Certified correlations of the spin-1 Heisenberg ladder with unequal diagonals

Each cell n ∈ ℤ has spins aₙ and bₙ of length 1 (ħ = 1), and

H = Σₙ [aₙ·aₙ₊₁ + bₙ·bₙ₊₁ + 1.5 aₙ·bₙ + 0.5 aₙ·bₙ₊₁ − bₙ·aₙ₊₁].

Bound the mean of O = aₙ·bₙ, averaged over n, in every ground state, and then other correlations.

Bounds are rounded outwards (lower ones down, upper ones up). Widths come from the printed bounds.

The spectrum of O runs from −2 to 1. A matrix-product state of bond dimension χ = 48 has energy at most U = −4.9407 per cell. A ground state of H is a trial state for H + tΣₙO, so if that operator's energy is at least L(t), then t⟨O⟩ ≥ L(t) − U.

For t = 2, that operator is the sum of the translates of

K = a₁·a₂ + b₁·b₂ + 0.75 a₁·b₁ + 2.75 a₂·b₂ + 0.5 a₁·b₂ + 0.75 b₁·a₂ − 1.75 b₂·a₃.

The lowest sectors of K begin at −7.398 for total spin 0, −8.3692 for 1 and −7.478 for 2. So ⟨O⟩ ≥ (−8.370 + 4.9407)/2 ≥ −1.715.

For t = −1, take

K = 0.54 a₂·a₃ + 0.46 a₃·a₄ + 0.46 b₁·b₂ + 0.54 b₂·b₃ + 0.25 a₂·b₂ + 0.25 a₃·b₃ + 0.5 a₂·b₃ − 0.24 b₁·a₂ − 0.52 b₂·a₃ − 0.24 b₃·a₄.

The lowest sectors of K begin at −3.419 for total spin 0, −3.7724 for 1 and −3.7719 for 2. So ⟨O⟩ ≤ (−3.773 + 4.9407)/(−1) ≤ −1.167.

Averaged over translations, any state's density matrix on the consecutive sites a₁, b₁, a₂, b₂, a₃, b₃, a₄ (written a₁…a₄) has equal marginals on its first and last five spins. Minimizing the energy over all such matrices, at round values of t picked with hindsight from the optimization below, gives:

t | L(t) | ⟨O⟩
−2 | −3.277 | ≤ −0.831
−1 | −3.755 | ≤ −1.185
−0.5 | −4.372 | ≤ −1.137
0.5 | −5.799 | ≥ −1.717
1 | −6.579 | ≥ −1.639
2 | −8.235 | ≥ −1.648

With t optimized for each side, and shown rounded, the interval closes as follows. Each row rests on separate certificates, which are not printed. Widths are fractions of the operator's spectral range.

best cluster tried of each length, by L(0) | L(0) | best t (lower, upper) | ⟨O⟩ | width | time
a₁…b₂ | −5.774 | 5.34, −1.526 | −1.856 to −0.533 | 44% | 0.08 s
a₁…a₃ | −5.233 | 2.14, −1.198 | −1.714 to −0.872 | 28% | 0.1 s
b₁…a₄ | −5.065 | 1.34, −0.805 | −1.651 to −1.183 | 16% | 0.3 s
a₁…a₄ | −5.059 | 1.28, −0.88 | −1.633 to −1.189 | 15% | 2 s

Without any U, a₁…a₄ allows −2 to 1; with U = −3.99999 (χ = 1), −1.932 to −0.450; with U = −4.519 (χ = 2), −1.822 to −0.825; with U = −4.873 (χ = 4), −1.679 to −1.119; with U = −4.912 (χ = 8), −1.654 to −1.158.

The same method bounds other means. The last two columns, from the density matrix that gives L(0) and from the trial state, are uncertified.

operator | spectral range | proved on a₁…a₄ | width | at L(0) | trial state
aₙ·aₙ₊₁ | 3 | −1.345 to −1.028 | 11% | −1.217 | −1.143
aₙ·bₙ | 3 | −1.633 to −1.189 | 15% | −1.432 | −1.419
aₙ·bₙ₊₁ | 3 | 0.711 to 1 | 9.6% | 0.953 | 0.835
bₙ·aₙ₊₁ | 3 | 0.846 to 0.999 | 5.1% | 0.954 | 0.943
(aₙ·bₙ)² | 3 | 2.144 to 3.002 | 29% | 2.563 | 2.551
(bₙ·aₙ₊₁)² | 3 | 1 to 1.055 | 1.8% | 1.001 | 1.002
bₙ·aₙ₊₂ | 3 | −1.209 to −0.639 | 19% | −0.951 | −0.830
aₙ·aₙ₊₂ | 3 | 0.565 to 0.998 | 14% | 0.910 | 0.691
aₙ·bₙ₊₂ | 3 | −1.270 to −0.366 | 30% | −0.951 | −0.592

These averages over n have consequences. The spins aₙ and aₙ₊₁ are entangled for at least some n, as −1.028 < −1, the limit for separable states. The spins aₙ and bₙ are entangled for at least some n, as −1.189 < −1. The term 0.5 aₙ·bₙ₊₁ has a positive mean energy, at least 0.355.